A donor in a parabolic dot and a tilted magnetic field

The dot has frequency 1 along an axis at sin²θ = 0.5 to z, and 0.5 across it, and B = 2 lies along z. In effective atomic units and without spin, H = ½(p + A)² + 0.3125x² + 0.125y² + 0.3125z² + 0.375xz − 1/r, with A = (−y, x, 0). Enclose E, the lowest level with odd parity under inversion, in the 3D continuum.

Bounds, including intermediate ones, are rounded outwards (lower ones down, upper ones up), and each ε up to which W ≥ 0 is proved is rounded down. Gaps and percentages come from the printed numbers.

Expanded, H = H₀ − 1/r with H₀ = ½p² + 0.8125x² + 0.625y² + 0.3125z² + 0.375xz + L_z. Its normal modes have Ω⁶ − 5.5Ω⁴ + 3.0625Ω² − 0.0625 = 0, or Ω = 0.1456, 0.7775 and 2.208, with one quantum of 0.1456 for the odd parity. So its spectrum in the sector starts at E₀ ≈ 1.711.

By the diamagnetic inequality, 0.295(p + A)² − 1/r ≥ −0.5/0.59. The rest of H is at least 0.9505, so E ≥ 0.1030. Giving 0.095p² to the attraction puts its level n = 2 at −0.125/0.19. Then H₀ − 0.095p² has Ω⁶ − 4.835Ω⁴ + 2.1031Ω² − 8.4797e-4 = 0, or Ω = 0.020089, 0.69486 and 2.0861, with one quantum of 0.020089 for the odd parity, so it's at least 1.4206. Together, E ≥ 0.7627. From above, the trial function r e^(−λr) with nℓ, m = 2p, −1 has ⟨H⟩ = 0.5λ² − 0.5λ − 1 + 4.78125/λ², and λ = 1.9 gives E ≤ 1.1795.

To prove E ≥ ε, show that H − ε has no negative eigenvalue. For a share t of the kinetic energy, write H − ε = [t(p² + λ²)/2 − 1/r] + W. The bracket is diagonal in the Sturmians, which are Coulomb functions with the common exponent λ and ⟨1/r⟩ = 1. Its entries are tλn − 1, with n = radial nodes + ℓ + 1, so only the first few are negative. If W ≥ 0, then W ≥ WP(PWP)⁻¹PW for any projector P (Aronszajn), and with P on a few Sturmians that leaves a finite matrix.

Now P takes all Sturmians with n ≤ N. The upper bound is Rayleigh–Ritz's in the same shells, with its own λ, and both are checked in interval arithmetic.
N | functions | λ | t | lower | upper | gap/binding | seconds, given λ
2 | 3 | 2.4 | 0.188 | 0.881 | 1.16 | 0.35 | 0.02
3 | 6 | 3 | 0.136 | 0.902 | 1.008 | 0.13 | 0.02
4 | 16 | 2.5 | 0.1746 | 0.904 | 0.952 | 0.060 | 0.03
6 | 47 | 4 | 0.0848 | 0.9127 | 0.9185 | 0.0073 | 0.05
8 | 104 | 4 | 0.08453 | 0.91522 | 0.91583 | 7.7e-4 | 0.2
11 | 250 | 4 | 0.0845 | 0.915530 | 0.9155487 | 2.4e-5 | 0.9
14 | 511 | 5 | 0.05723 | 0.91554437 | 0.91554525 | 1.1e-6 | 5
With E₀ ≈ 1.711097498, the binding energy obeys 0.79555224 ≤ E₀ − E ≤ 0.79555313, and relative gaps use its lower end. The earlier lower bounds fall short of the best upper one by 102% (diamagnetic inequality) and 19% (shared kinetic energy). For a host like InP (mass 0.08, permittivity 12.5) the energy unit is 13.9 meV, so this level lies about 11.1 meV below E₀ at 19.3 T.

Keeping only the lowest angular momenta, at N = 11 and the same λ, with t searched afresh:
max ℓ | its weight in ψ at N = 14 (uncertified) | lower | upper
1 | 0.9650 | 0.9096 | 0.966
3 | 0.0338 | 0.91510 | 0.9185
5 | 0.0011 | 0.915469 | 0.91570
7 | 3.6e-5 | 0.915525 | 0.915555

At N = 11 and λ = 4, a small t leaves more Sturmians with tλn < 1, and a large t makes W ≥ 0 fail sooner:
t | 1/(tλ) | W ≥ 0 is proved up to ε = | lower
0.008 | 31.3 | 1.6360 | none found
0.02 | 12.5 | 1.5234 | none found
0.05 | 5.00 | 1.2413 | 0.915451
0.0845 | 2.96 | 0.9156 | 0.915530
0.14 | 1.79 | 0.3878 | 0.387

The best Ritz function's moments (uncertified), with the first trial's in brackets, are ⟨1/r⟩ ≈ 0.845 (0.950), ⟨x²⟩ ≈ 0.655 (0.831), ⟨y²⟩ ≈ 0.851 (0.831), ⟨z²⟩ ≈ 0.592 (0.416), ⟨xz⟩ ≈ −0.208 (0) and ⟨L_z⟩ ≈ −1.00 (−1.00).

Other levels, bounded the same way:
sector | level | lower | upper | level − E ≥ | ≤
even ℓ | 1 | 0.24035 | 0.24047 | −0.67520 | −0.67507

The sector's lowest level of H + gz² is concave in g, and its slope is the mean ⟨z²⟩. So the chords between lower bounds at ±g and E ≤ 0.91554525 enclose that mean.
g | lower at g | lower at −g | mean ≥ | ≤
0.04 | 0.93839513 | 0.89092356 | 0.571 | 0.616
0.004 | 0.91790203 | 0.91316918 | 0.5891 | 0.5941
0.0004 | 0.91578099 | 0.91530760 | 0.5893 | 0.5942